A donor at the centre of a square quantum well

An electron between hard walls at z = 0 and 1 has H = ½p² − 1/r, with r measured from z = 0.5 on the axis, in effective atomic units. In the continuum, enclose E, the third level with L_z = 0 that is even about the midplane, measured from ½π².

Bounds are rounded outwards (lower ones down, upper ones up), with the costs Δ rounded down, and θ and the lowest K up. Percentages come from the printed bounds, and the one after “at most” is rounded up.

With ρ the distance in the plane, 1/r ≤ 1/ρ gives the two-dimensional level n = 5/2, E ≥ −2/25.

Subband n is sin(nπz). The next six subbands of even parity, 3, 5, 7, 9, 11 and 13, cost 8, 24, 48, 80, 120 and 168 times ½π² more than the lowest, or at least Δ = 39.4, 118, 236, 394, 592 and 829. Hydrogen's ground state gives ⟨1/r⟩ ≤ √(2⟨K⟩) for the whole kinetic energy K. The ratio of that bound to K's excess over the threshold falls as K grows. So in the higher subbands it is greatest at their lowest K, about 44.5, where it's √89/39.4 ≤ θ = 0.24. So 0.76Δ is left after the attraction. Let V(ρ) be the elements of 1/r from the lowest subband, with V₁ the diagonal one. Keeping that subband alone, the planar well of depth V₁ bounds E from above. Completing a square with each higher subband's remaining cost gives the deeper well W = V₁ + ΣV²/(0.76Δ), which bounds it from below. The table shows three of the V. Its W sums five, unrounded, and charges the rest of the variance to the sixth Δ.
ρ | 1/ρ | V₁ | V to 3 | V to 5 | V to 7 | variance of 1/r | W | 1/ρ + 0.0001
0.04 | 25.0 | 9.66 | −5.0 | 3.0 | −2.1 | 43 | 10.6 | 25.0
0.08 | 12.5 | 7.05 | −2.8 | 1.2 | −0.66 | 9.8 | 7.33 | 12.5
0.2 | 5.00 | 4.01 | −0.80 | 0.13 | −0.044 | 0.66 | 4.03 | 5.00
0.3 | 3.33 | 2.94 | −0.37 | 0.016 | −0.010 | 0.14 | 2.94 | 3.33
0.7 | 1.43 | 1.39 | −0.047 | −0.0056 | −0.0020 | 0.0022 | 1.39 | 1.43
1 | 1.00 | 0.985 | −0.017 | −0.0026 | −9.0e-4 | 3.1e-4 | 0.985 | 1.00
3 | 0.333 | 0.333 | −7.0e-4 | −1.3e-4 | −4.4e-5 | 5.0e-7 | 0.333 | 0.333
6 | 0.167 | 0.167 | −8.8e-5 | −1.6e-5 | −5.6e-6 | 8.0e-9 | 0.167 | 0.167
10 | 0.100 | 0.100 | −1.9e-5 | −3.5e-6 | −1.2e-6 | 3.7e-10 | 0.100 | 0.100
30 | 0.0333 | 0.0333 | −7.0e-7 | −1.3e-7 | −4.6e-8 | 5.1e-13 | 0.0333 | 0.0334
The last column is proved to exceed W, so E ≥ −0.0001 − 1²/(2·2.5²) ≥ −0.0801, which gains nothing. The mean squared separation along z is 1·(1/12 − 0.5/π²) ≈ 0.03267, so far out V₁ ≈ 1/ρ − 0.0163/ρ³.

Fine staircases put V₁'s level between −0.071531 and −0.071416, so E ≤ −0.071416. All the V² add up to the variance of 1/r in the lowest subband, so W's sum can stop after a few terms, with the remainder charged to the next Δ:
terms | next Δ | lower | gap/binding | seconds
0 | 39.4 | −0.072076 | 0.92% | 0.7
1 | 118 | −0.071898 | 0.67% | 0.7
2 | 236 | −0.071869 | 0.63% | 0.7
3 | 394 | −0.071860 | 0.62% | 0.7
5 | 829 | −0.071854 | 0.61% | 0.7
So one subband misses at most 0.62% of the binding energy, which is taken at the upper bound. The staircases' own error is 26% of the last gap.

The one-subband state has ⟨ρ⟩ ≈ 10.6 and ⟨V₁⟩ ≈ 0.138, and ⟨V²⟩/Δ is 0.0082/39.4 ≈ 2.1e-4 for 3, 0.0024/118 ≈ 2.0e-5 for 5, 0.0013/236 ≈ 5.5e-6 for 7, 7.4e-4/394 ≈ 1.9e-6 for 9 and 4.9e-4/592 ≈ 8.3e-7 for 11 (uncertified).

Moving the donor (at the centre only odd n couple):
its z | θ | lower | upper | gap/binding
0.5 | 0.24 | −0.071854 | −0.071416 | 0.61%
0.375 | 0.43 | −0.071370 | −0.070433 | 1.3%
0.25 | 0.43 | −0.06904 | −0.06791 | 1.7%
0.125 | 0.43 | −0.065484 | −0.064875 | 0.94%
0 | 0.43 | −0.062420 | −0.062150 | 0.43%
−0.25 | 0.43 | −0.058161 | −0.058037 | 0.21%